Temple's bound with a proved gap for a 12-site piece of the square lattice in the Hubbard model

The sites, with one orbital each, lie on a square grid:

 1   2   3   4   5
 6       7   8
 9  10  11  12

The 14 nearest-neighbour bonds are 1–2–3–4–5, 7–8, 9–10–11–12, 1–6, 3–7, 4–8, 6–9, 7–11 and 8–12. The Hamiltonian is H = −t Σ hᵢⱼ + U Σ nᵢ↑nᵢ↓, where hᵢⱼ = Σσ (c†ᵢσ cⱼσ + h.c.) hops along a bond. Here t = 1 and U = 3, so energies are in units of t.

With five electrons and total spin 3/2, this finite lattice model has 5,148 multiplets, with energies E₀ ≤ E₁ ≤ …. We bound E₀ from both sides, using only products of the Hamiltonian with vectors.

Bounds are rounded outwards: lower ones (including Temple's ρ) down, and upper ones (the mean energies) up. Differences and percentages come from the printed numbers.

Temple's inequality says that a state with mean energy m and variance σ² gives E₀ ≥ m − σ²/(ρ − m), provided that m < ρ ≤ E₁. It follows from ⟨(H − E₀)(H − ρ)⟩ ≥ 0. A Ritz value for E₁ is an upper bound, so it can't serve as ρ. But the repulsion is positive, so no level Eⱼ falls as U grows, and at U = 0 all are known. The one-electron levels are ±2.6031, ±1.7523, ±1.6623, ±0.9552, ±0.6588 and ±0.2096. Listing their occupations from the lowest up, the free quartets begin:

level | occupations | energy
E₀ | 2111 | −9.5760
E₁ | 21101 | −9.2796
E₂ | 211001 | −8.8304
E₃ | 1211 | −8.7252
E₄ | 1121 | −8.6352
E₅ | 21011 | −8.5725

The free E₁ gives ρ = −9.280, but at U = 3 the best trial state has m = −8.928551, which is above it. So start from E₃ ≥ −8.726 and raise U in steps, with the start and the steps planned from the numerical low spectrum up to the final U. Eⱼ ≥ x means that at most j levels lie below x, so finding i of them in a window under x leaves at most j − i below the window, there and at all larger U. Residuals verify each value to 10⁻⁴ (0.05 s in all, without the planning).

U | known | eigenvalues found below that | conclusion
0.3 | E₃ ≥ −8.726 | −8.7336 | E₂ ≥ −8.734
2 | E₂ ≥ −8.734 | −8.7545 | E₁ ≥ −8.755

So ρ = −8.755 is valid at U = 3, whereas such a chain from E₂ is estimated to end near −8.84. The trial states are Lanczos vectors grown from the free ground quartet, which has Σ⟨nᵢ↑nᵢ↓⟩ = 0.0034 + 0.0138 + 0.0474 + 0.0664 + 0.0062 + 0.0019 + 0.0586 + 0.0461 + 0.0037 + 0.0088 + 0.0483 + 0.0183 = 0.3229, and so m ≈ −9.5760 + 3×0.3229. The tridiagonal matrix begins with −8.61, −1.46, −2.70, −2.44, −2.66 on its diagonal and 1.40, 2.36, 3.00, 2.99 beside it. Lehmann's bound is Temple's for the vector of the same Krylov space that makes it highest. Widths are shares of the 0.322 that m gains in all.

Lanczos steps | m ≥ E₀ | σ² | ρ − m | Temple | width | Lehmann | width
0 | −8.607 | 1.97 | −0.148 | no bound | – | no bound | –
1 | −8.8725 | 0.193 | 0.1175 | −10.52 | 512% | −10.40 | 474%
2 | −8.907 | 0.0566 | 0.152 | −9.28 | 116% | −9.20 | 91%
3 | −8.9190 | 0.0212 | 0.1640 | −9.05 | 41% | −9.005 | 27%
4 | −8.9238 | 0.0100 | 0.1688 | −8.984 | 19% | −8.958 | 11%
6 | −8.926829 | 0.00278 | 0.171829 | −8.944 | 5.3% | −8.9344 | 2.4%
8 | −8.92778 | 0.00136 | 0.17278 | −8.9357 | 2.5% | −8.9304 | 0.81%
10 | −8.9282 | 0.000740 | 0.1732 | −8.9325 | 1.3% | −8.9294 | 0.37%
12 | −8.92845 | 0.000322 | 0.17345 | −8.9304 | 0.61% | −8.92893 | 0.15%
15 | −8.928542 | 0.000034 | 0.173542 | −8.92874 | 0.061% | −8.928628 | 0.027%
20 | −8.928551 | 0.00000092 | 0.173551 | −8.928557 | 0.0019% | −8.928554 | 0.00093%

Taking E₀ ≈ −8.928551, after three steps the upper bound is off by 0.0096 and Temple's by 0.12. The inequality allows the admixed states to sit at ρ, 0.174 above E₀, while their typical excitation energy σ²/(m − E₀) is 0.0212/0.0096 ≈ 2.2. The numerical E₁ ≈ −8.586 in place of ρ would narrow Temple's last bracket by a factor of 1.97. Temple's last bound is −8.928557, and Lehmann's best gives −8.928554 ≤ E₀ ≤ −8.928551. This quartet is nondegenerate, with the next at least 0.173551 higher.